Using the spin of an open shell in a 2-RDM bound: 5 electrons in 6 orbitals of H₃C···H···BeH with H1 1.31 Å from C and 1.51 Å from Be

The reacting complex H₃C···H···BeH, with H1 1.31 Å from C and 1.51 Å from Be, in a straight line. Bond lengths in Å: C–H5 1.08. We keep 5 electrons in 6 atom-centred combinations of ROHF/cc-pVDZ orbitals of the doublet, and freeze the other 10. They are 1 = s(H1), 2 = sp(C), 3 = sp(Be), 4 = sp(C→H5), 5 = s(H5), 6 = p(Be).

H = Σ h_pq E_pq + ½ Σ (pq|rs)(E_pq E_rs − δ_qr E_ps), where E_pq = a_p†a_q + b_p†b_q, and a and b annihilate up and down electrons. Our bounds are for this finite model, defined by these rounded integrals, with h_pq = h_qp, (pq|rs) = (qp|rs) = (rs|pq) and all others zero. Repulsion integrals under 2 were replaced by their mean field. All energies are in millihartree.
h11 = −1827, h22 = −2005, h33 = −1219, h44 = −2092, h55 = −1663, h66 = −995, h12 = −313, h13 = −281, h14 = −44, h15 = −13, h16 = −1, h23 = −4, h24 = −135, h25 = −40, h34 = −8, h35 = −17, h36 = −7, h45 = −415, h46 = −10, h56 = −1
(11|11) = 934, (11|22) = 459, (11|33) = 393, (11|44) = 359, (11|55) = 254, (11|66) = 281, (22|22) = 679, (22|33) = 238, (22|44) = 604, (22|55) = 365, (22|66) = 190, (33|33) = 433, (33|44) = 209, (33|55) = 174, (33|66) = 355, (44|44) = 791, (44|55) = 496, (44|66) = 171, (55|55) = 802, (55|66) = 148, (66|66) = 366
(12|12) = 13, (13|13) = 10, (14|14) = 3, (16|16) = 2, (24|24) = 60, (25|25) = 7, (36|36) = 56, (45|45) = 16
(11|12) = 7, (11|13) = −7, (11|14) = −17, (11|15) = −4, (11|23) = 4, (11|24) = 29, (11|25) = 15, (11|35) = −4, (11|45) = −6, (11|46) = 2, (22|13) = −9, (22|14) = 2, (22|15) = −2, (22|23) = 19, (22|24) = 25, (22|25) = 19, (22|34) = 6, (22|45) = −17, (33|13) = 15, (33|14) = −7, (33|15) = −2, (33|24) = 10, (33|25) = 7, (33|35) = −6, (44|12) = −18, (44|13) = −5, (44|14) = 7, (44|15) = −2, (44|23) = 18, (44|24) = 22, (44|25) = 7, (44|34) = 10, (44|36) = 2, (44|45) = 5, (44|46) = −3, (55|12) = −7, (55|14) = 6, (55|23) = 8, (55|24) = 15, (55|25) = −18, (55|34) = 7, (55|35) = −3, (55|36) = 6, (55|45) = 28, (66|13) = 2, (66|14) = −4, (66|23) = −2, (66|24) = 7, (66|25) = 5, (66|35) = −4
(12|13) = −2, (12|24) = 6, (14|24) = −5, (23|24) = 2, (24|25) = −3, (24|34) = 4, (24|36) = 2, (24|45) = 5, (25|45) = −3

How cheaply can we narrow the window on the energy E of the lowest doublet, and how much comes from its spin alone? The variational 2-RDM (two-electron reduced density matrix) lower bound, or bootstrap, is a semidefinite program. Its unknowns are the one- and two-body moments (expectation values), and it minimizes ⟨H⟩ under conditions that the true state meets. The moments that it finds, the minimizer, need not be those of any state. They can be taken real, and averaged over spin rotations. For an open shell, averaging over rotations makes the program smaller but the bound weaker. We start with the sum rules ⟨N⟩ = 5, ⟨E_pq N⟩ = 5⟨E_pq⟩ and ⟨S²⟩ = ¾, and with ⟨O†O⟩ ≥ 0 for every O that removes two electrons (the P condition), adds two (Q) or moves one (G). Our plan from the start is to take the state with Sz = S in place of the average over rotations. In the first step we compare that with some cheap conditions, and then we set a target for the gap. At each later step we try further conditions, going on to larger ones, up to a limit, if none gains much. We shortlist them by their results, and from that list keep the cheapest that meets the target, or else the cheapest that gains at least nine tenths as much as the best.

For orbital 1, say, α1 = a1†a1, β1 = b1†b1, α1′ = 1 − α1, n1 = E11, q1 = n1 − 1, S1 is its spin, and s1 projects on single occupation. A configuration lists the number of electrons in each orbital. The upper bound comes from a trial state, here the lowest doublet eigenvector, at −6691.810. Its main configurations, with their weights rounded down, are 111110 28.2%, 111200 12.6%, 021110 9.1%, 111020 7.6%, 210110 5.4%, 012110 5.0%. Numbers are computed in floating point unless they are called proved. Proved bounds are rounded outwards. Unproved energies and gains can be off by 1 in their last digit, as we round them so that they add up. Working uses the printed numbers, an expectation value given without working uses the unrounded moments, and a 0 may be a small number rounded.

Step 1. P, Q and G give −6696.974, which leaves a gap of 5.164. We show a few of the moments, rounded, in units of 10⁻⁴. We mostly pick ones that differ a lot from the trial state's, or that a test below depends on.
moment | meaning | trial state | minimizer
S1·S3 | spin correlation of s(H1) and sp(Be) | −2023 | −2172
S1·S6 | spin correlation of s(H1) and p(Be) | 0 | 10
S2·S4 | spin correlation of sp(C) and sp(C→H5) | 125 | 216
S2·S5 | spin correlation of sp(C) and s(H5) | −134 | −211
S3·S5 | spin correlation of sp(Be) and s(H5) | −30 | 19
S5·S6 | spin correlation of s(H5) and p(Be) | −1 | 9
E31 | an electron from s(H1) to sp(Be) | 6308 | 6343
Against the trial state, the minimizer changes the terms of H that move no electrons by −7.16. Among the others, it saves most on moving an electron from s(H1) to sp(Be) (−2.05).

In this step we search separately for inequalities that involve the total spin, and reserve up to two numbered tests for them, even if other kinds of test promise more. To find the other numbered tests, we scan thousands of simple inequalities and equations at the minimizer, and pick a few that it breaks, favouring short ones with a large estimated gain.

(1) While p(Be) holds one electron, the other orbitals have spin 0 or 1, to make ½ in all. Then S6·S = ½(S² + S6² − (S − S6)²) is ¾ or −¼. So S6·S ≤ ¾ s6.
⟨S6·S⟩ = ⟨¾ s6 + S1·S6 + S2·S6 + S3·S6 + S4·S6 + S5·S6⟩ = ¾(63) + 10 + 9 + 2 + 1 + 9 ≈ 78
⟨¾ s6 − S6·S⟩ = ¾(63) − 78 ≈ −31, which is impossible. The trial state gives 2.8.

(2) Let T = S4 + S5, the spin of sp(C→H5) and s(H5), and R = S − T. They must couple to spin ½, so T·S = ½(S² + T² − R²) is 0 if T² = 0, and otherwise has these ranges: T² = ¾, −¼ to ¾; T² = 2, −½ to 1. So T² − T·S ≥ 0.
⟨T·R⟩ = ⟨S1·S4 + S2·S4 + S3·S4 + S4·S6 + S1·S5 + S2·S5 + S3·S5 + S5·S6⟩ = −65 + 216 + 4 + 1 + 67 + (−211) + 19 + 9 = 40
With T·S = T² + T·R, ⟨T² − T·S⟩ = ⟨−T·R⟩ = −40, which is impossible. The trial state gives 17.5.

(3) An odd number of electrons in s(H1), sp(C) and sp(Be) leaves a net spin. With Y = q1 + q2 + q3 and T = S1 + S2 + S3, Y + 2Tz is odd, so its square is at least 1, and averaging over rotations gives 3Y² + 4T² ≥ 3.
⟨Y²⟩ = ⟨3 − s1 − s2 − s3 + 2 q1q2 + 2 q1q3 + 2 q2q3⟩ = 30000 − 5869 − 6747 − 7313 + 2(−2374) + 2(−1777) + 2(−808) = 153
⟨T²⟩ = ⟨¾ s1 + ¾ s2 + ¾ s3 + 2 S1·S2 + 2 S1·S3 + 2 S2·S3⟩ = ¾(5869) + ¾(6747) + ¾(7313) + 2(−2842) + 2(−2172) + 2(1184) ≈ 7287
⟨3Y² + 4T² − 3⟩ = 3(153) + 4(7287) − 30000 = −393, which is impossible. The trial state gives 174. Mixing in 393/567 ≈ 69% of the trial state would repair it, so alone it can close at most that much of the gap.

Erdahl's T2 condition is ⟨O†O + OO†⟩ ≥ 0 for any sum O of products of a creator followed by two annihilators. The three-body terms cancel. T2′ extends T2 by letting each of its two squares add its own single annihilators, on any of the same orbitals, to O. Braces limit O to some orbitals. Three sets in braces give the orbitals for each of O's three factors. Doublet or quartet limits O to that spin. Three-positivity is ⟨O†O⟩ ≥ 0 for every O with terms of degree one and three, with the three-body moments as new unknowns.
A condition's cost is its number of Lagrange multipliers: one for an equation or inequality, and r(r + 1)/2 for each spin block with r rows, which makes 2034 for P, Q and G. Its least eigenvalue is that of its matrix at the current minimizer, in the moments' units, with a row for each distinct product of operators. Its gain is the rise in the bound when we add it and solve again. Higher moments are chosen to make the least eigenvalue as large as possible, even where kept conditions share them.
Instead of averaging over rotations, we can take the member |ψ⟩ of the multiplet with Sz = S. Its up and down moments are then separate unknowns, the sum rules say that N↑ − 3, N↓ − 2 and S₊ = Σ a_p†b_p annihilate it, and each block has one change in Sz instead of one spin.
To search for good orbitals for a type of condition, we estimate the gains of many choices, solve with up to three of the most promising, and list the best. Other candidates may just take the orbitals of a numbered test. In all we solve with 17 conditions, and list 10.
condition | cost | least eigenvalue | gain
(3) alone | 1 | – | 0.193
(1) alone | 1 | – | 0.126
(1) for every choice of orbitals | 6 | – | 0.126
(2) for every choice of orbitals | 15 | – | 0.136
(3) for every choice of orbitals | 20 | – | 0.193
T2′ on {1,2,3}†{1}{2,3,4} | 396 | −30 | 0.895
three-positivity on {1,2,3} | 1094 | −66 | 1.252
T2 on {1,2,3,4,5}†{1,2,3}{1,2,3} | 1155 | −53 | 1.593
quartet T2 on {1,2,3,4,5} | 1275 | −53 | 1.940
P, Q and G for Sz = S | 5772 | – | 3.645
Taking Sz = S gains most in this table, but we put a low cap on the others' cost. Adding all of T1 instead, as defined below, would gain 3.283 at a cost of 2695. As planned, we take Sz = S from now on, and the gap falls to 1.519. We set a target of 0.2.

Step 2.
moment | meaning | trial state | minimizer
α4 − β4 | spin density of sp(C→H5) | 137 | 108
α5 − β5 | spin density of s(H5) | −103 | −72
S3·S5 | spin correlation of sp(Be) and s(H5) | −30 | 30
S4·S5 | spin correlation of sp(C→H5) and s(H5) | −4333 | −4350
E42² | a pair from sp(C) to sp(C→H5) | −49 | −119

T1 is like T2, but for products of three annihilators. The negative eigenvalues of the whole T1 matrix, over spin orbitals, add up to −277 in those units, with most weight on products of the orbitals 245 (9%), 123 (8%), 345 (6%) and 456 (6%). Those of T2 add up to −1602, led by 5†45 (3%), 4†45 (3%), 2†45 (3%) and 1†45 (2%).

(4) This tests the amplitude for moving an electron from sp(C) to sp(C→H5) with the T1 operators u = a4a5a6, v = a2a3a6 and w = a2a5a6, writing (u,v) for ⟨u†v + vu†⟩.
(u,u) = ⟨α4α5α6 + α4′α5′α6′⟩ = ⟨1 − α4 − α5 − α6 + α4α5 + α4α6 + α5α6⟩ = −2, which is already impossible
(v,v) = ⟨α2α3α6 + α2′α3′α6′⟩ = ⟨1 − α2 − α3 − α6 + α2α3 + α2α6 + α3α6⟩ = 15
(w,w) = ⟨α2α5α6 + α2′α5′α6′⟩ = ⟨1 − α2 − α5 − α6 + α2α5 + α2α6 + α5α6⟩ = 1240
(u,v) = ⟨a4†a5†a3a2⟩ = −2
(u,w) = ⟨−a4†a2 + a4†a2α5 + a4†a2α6⟩ = 71
(v,w) = ⟨−a5†a3 + a5†a3α2 + a5†a3α6⟩ = −115
For O = 11u − 4v − w, (O,O) = 121(−2) + 16(15) + 1240 − 88(−2) − 22(71) + 8(−115) = −1068, which is impossible. The trial state gives 133.

(5) In a doublet, the spins of s(H1) and sp(C→H5) are correlated equally along every axis, since 3 S1z S4z − S1·S4 has spin 2, which can't couple ½ to ½.
⟨3 S1z S4z − S1·S4⟩ = ⟨½ α1α4 − ½ β1α4 − ½ α1β4 + a1†b4†b1a4 + ½ β1β4⟩ = ½(2375) − ½(2844) − ½(2394) + 34 + ½(2719) = −38, which is impossible.

We can ask that a few orbitals have a positive reduced density matrix, with only the electron numbers and spins that the other orbitals can complete. Its higher moments are new unknowns, shared with any other condition on those orbitals. Spin-resolved P, Q and G count only the part of O|ψ⟩ whose spin equals its Sz = M ≥ 0. With O′ = [S₊, O] and O″ = [S₊, O′], its squared norm is ⟨O†O⟩ − ⟨O′†O′⟩/(2M + 2) + ⟨O″†O″⟩/(2(2M + 2)(2M + 3)). The quadrupole sum rules say that all two-body operators of spin 2 have zero expectation in a doublet.
We solve with 15 conditions, and list 10.
condition | cost | least eigenvalue | gain
(4) alone | 1 | – | 0.039
quadrupole sum rules | 120 | – | 0.142
T1 on {6}{2,4}{3,5} | 176 | −7.3 | 0.039
T2′ on {1,2} | 216 | 4.7 | 0.000
density matrix of {2,4,5} | 218 | – | 0.194
T1 on {1,2,4,5} | 620 | −11 | 0.398
spin-resolved P | 786 | −7.8 | 0.051
spin-resolved Q | 786 | −5.7 | 0.010
T2 on {1,2,3,5}†{5}{2,4,5} | 884 | −5.7 | 0.067
spin-resolved G | 3294 | −13 | 0.319
We keep T1 on {1,2,4,5}, and the gap falls to 1.121.

Step 3. The unit is now 10⁻⁵.
moment | meaning | trial state | minimizer
α3 − β3 | spin density of sp(Be) | 61504 | 61256
α6 − β6 | spin density of p(Be) | 4 | 270
S1·S3 | spin correlation of s(H1) and sp(Be) | −20230 | −20294
S3·S5 | spin correlation of sp(Be) and s(H5) | −304 | 193
E42² | a pair from sp(C) to sp(C→H5) | −492 | −865

The negative eigenvalues of T1 add up to −2463, led by 123 (10%), 456 (8%), 345 (6%) and 245 (6%). Those of T2 add up to −14309, led by 5†45 (3%), 2†45 (2%), 4†45 (2%) and 3†45 (2%).

(6) This tests the amplitude for moving an electron from sp(C) to sp(C→H5) with the T1 operators u = a1a2a3 and v = a1a3a4.
(u,u) = ⟨α1α2α3 + α1′α2′α3′⟩ = ⟨1 − α1 − α2 − α3 + α1α2 + α1α3 + α2α3⟩ = −23, which is already impossible
(v,v) = ⟨α1α3α4 + α1′α3′α4′⟩ = ⟨1 − α1 − α3 − α4 + α1α3 + α1α4 + α3α4⟩ = 12442
(u,v) = ⟨a4†a2 − a4†a2α1 − a4†a2α3⟩ = 707
For O = 17u − v, (O,O) = 289(−23) + 12442 − 34(707) = −18243, which is impossible. The trial state gives 4022. So alone it can close at most 18243/22265 ≈ 82% of the gap.

(7) In a doublet, the spins of s(H1) and sp(Be) are correlated equally along every axis, since 3 S1z S3z − S1·S3 has spin 2, which can't couple ½ to ½.
⟨3 S1z S3z − S1·S3⟩ = ⟨½ α1α3 − ½ β1α3 − ½ α1β3 + a1†b3†b1a3 + ½ β1β3⟩ = ½(22217) − ½(40654) − ½(8708) + 13517 + ½(35) = −38, which is impossible.

We solve with 15 conditions, and list 10.
condition | cost | least eigenvalue | gain
(6) alone | 1 | – | 0.034
quadrupole sum rules | 120 | – | 0.183
T2 on {1,3}†{2}{1,3} | 176 | −46 | 0.026
T2′ on {1,2} | 216 | 58 | 0.000
density matrix of {1,2,3} | 218 | – | 0.194
T1 on {1,2,3,6} | 620 | −39 | 0.057
spin-resolved P | 786 | −90 | 0.068
spin-resolved Q | 786 | −26 | 0.021
T1 on {1,5}{2,5}{1,2,3,4} | 926 | −67 | 0.154
spin-resolved G | 3294 | −130 | 0.306
The last addition has raised the gain of the quadrupole sum rules from 0.142 to 0.183. We keep spin-resolved G, and the gap falls to 0.815.

Step 4. The unit is now 10⁻⁴.
moment | meaning | trial state | minimizer
α4 − β4 | spin density of sp(C→H5) | 137 | 112
α5 − β5 | spin density of s(H5) | −103 | −75
S3·S4 | spin correlation of sp(Be) and sp(C→H5) | 30 | −3
S3·S5 | spin correlation of sp(Be) and s(H5) | −30 | 4
E42² | a pair from sp(C) to sp(C→H5) | −49 | −80
Against the trial state, the minimizer changes the terms of H that move no electrons by −1.07. Among the others, it saves most on moving a pair from sp(C) to sp(C→H5) (−0.19), then a pair from sp(Be) to p(Be) (−0.14), then an electron from sp(C→H5) to p(Be) (−0.10).

The negative eigenvalues of T1 add up to −145, led by 123 (10%), 456 (7%), 245 (6%) and 345 (5%). Those of T2 add up to −779, led by 5†45 (4%), 4†45 (3%), 2†45 (3%) and 3†45 (3%).

(8) In a doublet, the spins of s(H1) and p(Be) are correlated equally along every axis, since S1·S6 − 3 S1z S6z has spin 2, which can't couple ½ to ½.
⟨S1·S6 − 3 S1z S6z⟩ = ⟨−½ α1α6 + ½ β1α6 + ½ α1β6 − a1†b6†b1a6 − ½ β1β6⟩ = −½(19) + ½(11) + ½(5) − 0 − ½(2) = −2.5, which is impossible.

We solve with 15 conditions, and list 10.
condition | cost | least eigenvalue | gain
quadrupole sum rules | 120 | – | 0.109
T2′ on {1,2} | 216 | 5.5 | 0.000
density matrix of {1,2,3} | 218 | – | 0.071
T1 on {1,2,3,4} | 620 | −2.7 | 0.036
spin-resolved P | 786 | −1.8 | 0.020
spin-resolved Q | 786 | −1.8 | 0.010
density matrices of {1,2,3}, {1,2,4}, {1,2,5} and {2,4,5} | 872 | – | 0.220
T1 on {1,2}{2,5}{1,3,4,5} | 926 | −4.7 | 0.105
T2 on {1,2,3,4,5}†{5}{2,3,4} | 2310 | −3.5 | 0.048
T1 on {2,3,5}{1,2,4,5}{1,3,4,5} | 2462 | −7.0 | 0.281
We keep T1 on {2,3,5}{1,2,4,5}{1,3,4,5}, and the gap falls to 0.534.

Step 5. The unit is now 10⁻⁵.
moment | meaning | trial state | minimizer
n6 | electrons in p(Be) | 190 | 396
α2 − β2 | spin density of sp(C) | 45005 | 44888
α6 − β6 | spin density of p(Be) | 4 | 122
S3·S4 | spin correlation of sp(Be) and sp(C→H5) | 301 | 183
E64 | an electron from sp(C→H5) to p(Be) | 1956 | 2670

The negative eigenvalues of T1 add up to −886, led by 456 (8%), 245 (8%), 123 (7%) and 136 (6%). Those of T2 add up to −6039, led by 5†45 (4%), 4†45 (3%), 2†45 (2%) and 2†13 (2%).

(9) In a doublet, the spins of sp(C) and p(Be) are correlated equally along every axis, since 3 S2z S6z − S2·S6 has spin 2, which can't couple ½ to ½.
⟨3 S2z S6z − S2·S6⟩ = ⟨½ α2α6 − ½ β2α6 − ½ α2β6 + a2†b6†b2a6 + ½ β2β6⟩ = ½(100) − ½(85) − ½(85) + 11 + ½(27) = −10.5, which is impossible.

We solve with 16 conditions, and list 11.
condition | cost | least eigenvalue | gain
quadrupole sum rules | 120 | – | 0.092
density matrix of {1,2,3} | 218 | – | 0.069
T1 on {1,3,4,6} | 620 | −18 | 0.015
spin-resolved Q | 786 | −13 | 0.017
spin-resolved P | 786 | −13 | 0.012
density matrices of {1,2,3}, {1,2,4}, {1,2,5} and {4,5,6} | 872 | – | 0.103
T2′ on {1,2,3} | 1896 | −6.9 | 0.002
T1 on {1,2,3,4,6} | 2660 | −43 | 0.083
T2 on {1,2,3,5}†{1,2}{2,3,5} | 4580 | −29 | 0.054
all of T1 | 8610 | −69 | 0.307
T2 on {1,2,3,5}†{4,5}{1,2,3,4,5,6} | 14904 | −51 | 0.190
We keep all of T1, and the gap falls to 0.227.

Step 6.
moment | meaning | trial state | minimizer
n6 | electrons in p(Be) | 190 | 333
α3 − β3 | spin density of sp(Be) | 61504 | 61428
α6 − β6 | spin density of p(Be) | 4 | 113
S3·S5 | spin correlation of sp(Be) and s(H5) | −304 | −214
E63² | a pair from sp(Be) to p(Be) | −1838 | −1961

The negative eigenvalues of T2 add up to −1419, led by 5†45 (4%), 1†12 (4%), 4†45 (4%) and 2†12 (3%).

(10) In a doublet, the spins of s(H1) and sp(C) are correlated equally along every axis, since 3 S1z S2z − S1·S2 has spin 2, which can't couple ½ to ½.
⟨3 S1z S2z − S1·S2⟩ = ⟨½ α1α2 − ½ β1α2 − ½ α1β2 + a1†b2†b1a2 + ½ β1β2⟩ = ½(20852) − ½(41493) − ½(16656) + 18623 + ½(28) = −11.5, which is impossible.

We solve with 7 conditions, and list 6.
condition | cost | least eigenvalue | gain
quadrupole sum rules | 120 | – | 0.053
density matrix of {1,2,3} | 218 | – | 0.021
spin-resolved Q | 786 | −0.86 | 0.001
spin-resolved P | 786 | −6.1 | 0.008
T2′ on {1,2,3,4} | 9912 | −53 | 0.106
T2 on {1,2,3,5}†{4,5}{1,2,3,4,5,6} | 14904 | −16 | 0.035
We keep the quadrupole sum rules, and the gap falls to 0.174.

That meets the target. All three spin-resolved conditions and the quadrupole sum rules, in place of our additions, would leave 1.051. Leaving out each addition in turn would lose 0.000, 0.036, 0.000, 0.268 and 0.053. So T1 on {2,3,5}{1,2,4,5}{1,3,4,5}, the costliest that the target can spare, could now be dropped, which would save 2462 and leave a gap of 0.174. For comparison, P, Q and G for Sz = S would leave 0.275 with all of T1 at a cost of 8610, or 0.008 with all of T2′ at a cost of 109632.

For the conditions that we kept, the Lagrange multipliers write H as a constant plus terms with nonnegative expectation values (a sum-of-squares certificate, too long to print). Rounding them and the trial state, checking in exact arithmetic and rounding the result outwards proves −6691.984 ≤ E ≤ −6691.809.
Evaluating the certificate in the trial state shows where the remaining gap is, rounded so as to add up: 0.023 in P, 0.002 in Q, 0.004 in G, 0.074 in spin-resolved G and 0.071 in all of T1. The other conditions have under 0.001 each.